The 4dσ level of FN¹⁵⁺ at R = 1 bohr

An electron in ℝ³ has H = −½Δ − 9/r_A − 7/r_B in atomic units, with A and B fixed 1 apart. In ξ = r_A+r_B and η = r_B−r_A, 4dσ has axial angular momentum m = 0, one node in ξ and 2 nodes in η. We enclose the 4dσ eigenvalue E.

Bounds are rounded outwards (lower ones down, upper ones up). Gaps and percentages come from the printed numbers, unless stated otherwise.

At R = 0 the level is the 4d state of charge 16, at −8. 2sσ, 3pσ and 4dσ never cross, so at large R they end at −81/8 (n = 2 on A), −49/8 (n = 2 on B) and −9/2 (n = 3 on A), 4dσ with parabolic numbers n₁ = 1, n₂ = 1.

With E = −2p², 2r_Ar_B(H−E) splits into
X = −∂(ξ²−1)∂ + p²(ξ²−1) − 16ξ on ξ > 1 and Y = −∂(1−η²)∂ + p²(1−η²) − 2η on |η| < 1.
Let α be X's second eigenvalue, and β Y's third. Both grow with p, and they cancel at the p of 4dσ. So any p and λ with α ≥ λ ≥ −β prove E ≥ −2p², and the reverse inequalities prove the reverse.

For a lower bound take p = 2.21 and λ = −8.55, and put ν = 16/2p = 800/221 and x = 4.42(ξ−1). Expand in Laguerre functions, f = e^(−x/2) Σ cₖLₖ(x). X is the diagonal 8.84(k+1/2) − ν(ν−1) − 16, plus D†D with D = x d/dx + x/2 − 579/221. D†D is a sum of squares that link neighbouring k. Dropping the squares that reach k ≥ 3 can only lower X + 8.55. It leaves a diagonal tail ≥ 14.0 and this form, exact in the proof and rounded here:
−12.51c₀² − 3.674c₁² + 5.166c₂² + (2.620c₀ + c₁)² + (1.620c₁ + 2c₂)².
Gaussian elimination, here and below on the exact form, gives the pivots −5.65 (c₀), 1.17 (c₁), 0.157 (c₂). Each negative one counts an eigenvalue under λ, and with one negative pivot, α ≥ −8.55.

On series Σ (2l+1)uₗPₗ(η) of Legendre polynomials, Y − 8.55 has the form Σ [(2l+1)(l²+l−10.55)uₗ² + 2(l+1)(uₗ−uₗ₊₁)² + 4.8841(l+1)(l+2)(uₗ−uₗ₊₂)²/(2l+3)]. Dropping the squares that reach l ≥ 6 leaves a tail ≥ 31.45 and this symmetric 6×6 band matrix:
l | diagonal | to l+1 | to l+2 | pivot
0 | −5.294 | −2 | −3.256 | −5.29
1 | −13.79 | −4 | −5.861 | −13.0
2 | −1.121 | −6 | −8.373 | 1.47
3 | 40.86 | −8 | −10.85 | 28.1
4 | 111.4 | −10 | – | 20.0
5 | 234.8 | – | – | 203
With 2 negative pivots, β ≥ 8.55 and E ≥ −2(2.21)² ≥ −9.769.

For an upper bound keep every square, but set the coefficients with k ≥ 3 or l ≥ 6 to zero, which can only raise α and β. At p = 2.2, λ = −8.6 and ν = 40/11, X + 8.6 gives
−12.59c₀² − 3.787c₁² + 5.013c₂² + (2.636c₀ + c₁)² + (1.636c₁ + 2c₂)² + (0.6364c₂)²,
with pivots −5.64 (c₀), 1.12 (c₁), −0.111 (c₂), so α < −8.6. Y − 8.6 gives Σ [(2l+1)(l²+l−10.6)uₗ² + 2(l+1)(uₗ−uₗ₊₁)² + 4.84(l+1)(l+2)(uₗ−uₗ₊₂)²/(2l+3)]:
l | diagonal | to l+1 | to l+2 | pivot
0 | −5.373 | −2 | −3.227 | −5.37
1 | −13.99 | −4 | −5.808 | −13.2
2 | −1.476 | −6 | −8.297 | 1.05
3 | 40.36 | −8 | −10.76 | 21.3
4 | 124.1 | −10 | – | −39.1
5 | 261.8 | – | – | 284
With 3 negative pivots, β < 8.6 and E < −9.680.

Keeping N Laguerre and L Legendre terms, and tuning p, gives these bounds on E. The spreads are the distances between the two bounds on α, and on β, at the true p.
N | L | α spread | β spread | lower | upper | gap/(−E) | time
0 | 0 | – | – | −16.3 | none | – | 4 ms
3 | 4 | 0.04 | 2 | −10.8 | −9.6 | 12% | 6 ms
3 | 6 | 0.04 | 0.02 | −9.742 | −9.707 | 0.36% | 7 ms
4 | 8 | 8×10⁻⁵ | 2×10⁻⁵ | −9.717227 | −9.717159 | 0.00070% | 5 ms
5 | 10 | 2×10⁻⁶ | 7×10⁻⁹ | −9.7171821 | −9.7171810 | 1.1×10⁻⁵% | 6 ms
6 | 10 | 6×10⁻⁸ | 7×10⁻⁹ | −9.717181466 | −9.717181419 | 4.8×10⁻⁷% | 6 ms
The first row, with no squares, solves 6p + 8/p − 64/p² = 12. With long cuts but one whole group of squares omitted, the bound is −11.9 without p²(1−η²) (22% too low), −11.7 without D†D (20% too low) and −11.1 without 2(1−η) (14% too low).

Uncertified, the eigenfunctions of X and Y for 4dσ have ⟨ξ⟩ = 1.738, ⟨ξ²⟩ = 3.514, ⟨η⟩ = 0.007 and ⟨η²⟩ = 0.431. So ⟨1/r_A⟩ = 2(1.738 + 0.007)/(3.514 − 0.431) = 1.13, ⟨1/r_B⟩ = 2(1.738 − 0.007)/(3.514 − 0.431) = 1.12. Their unrounded values give ⟨−½Δ⟩ = 8.34 and, by the virial theorem, dE/dR = 1.4.

Changing the number of η nodes from 2, cuts that reach a gap of 0.01% before rounding give:
level | ξ, η nodes | p | N | L | E
2sσ | 1, 0 | 2.8 | 3 | 7 | [−15.414, −15.413]
3pσ | 1, 1 | 2.5 | 3 | 6 | [−12.635, −12.632]
4dσ | 1, 2 | 2.2 | 4 | 7 | [−9.7174, −9.7171]
5fσ | 1, 3 | 1.8 | 5 | 8 | [−6.3594, −6.3593]
6gσ | 1, 4 | 1.4 | 6 | 8 | [−3.8306, −3.8304]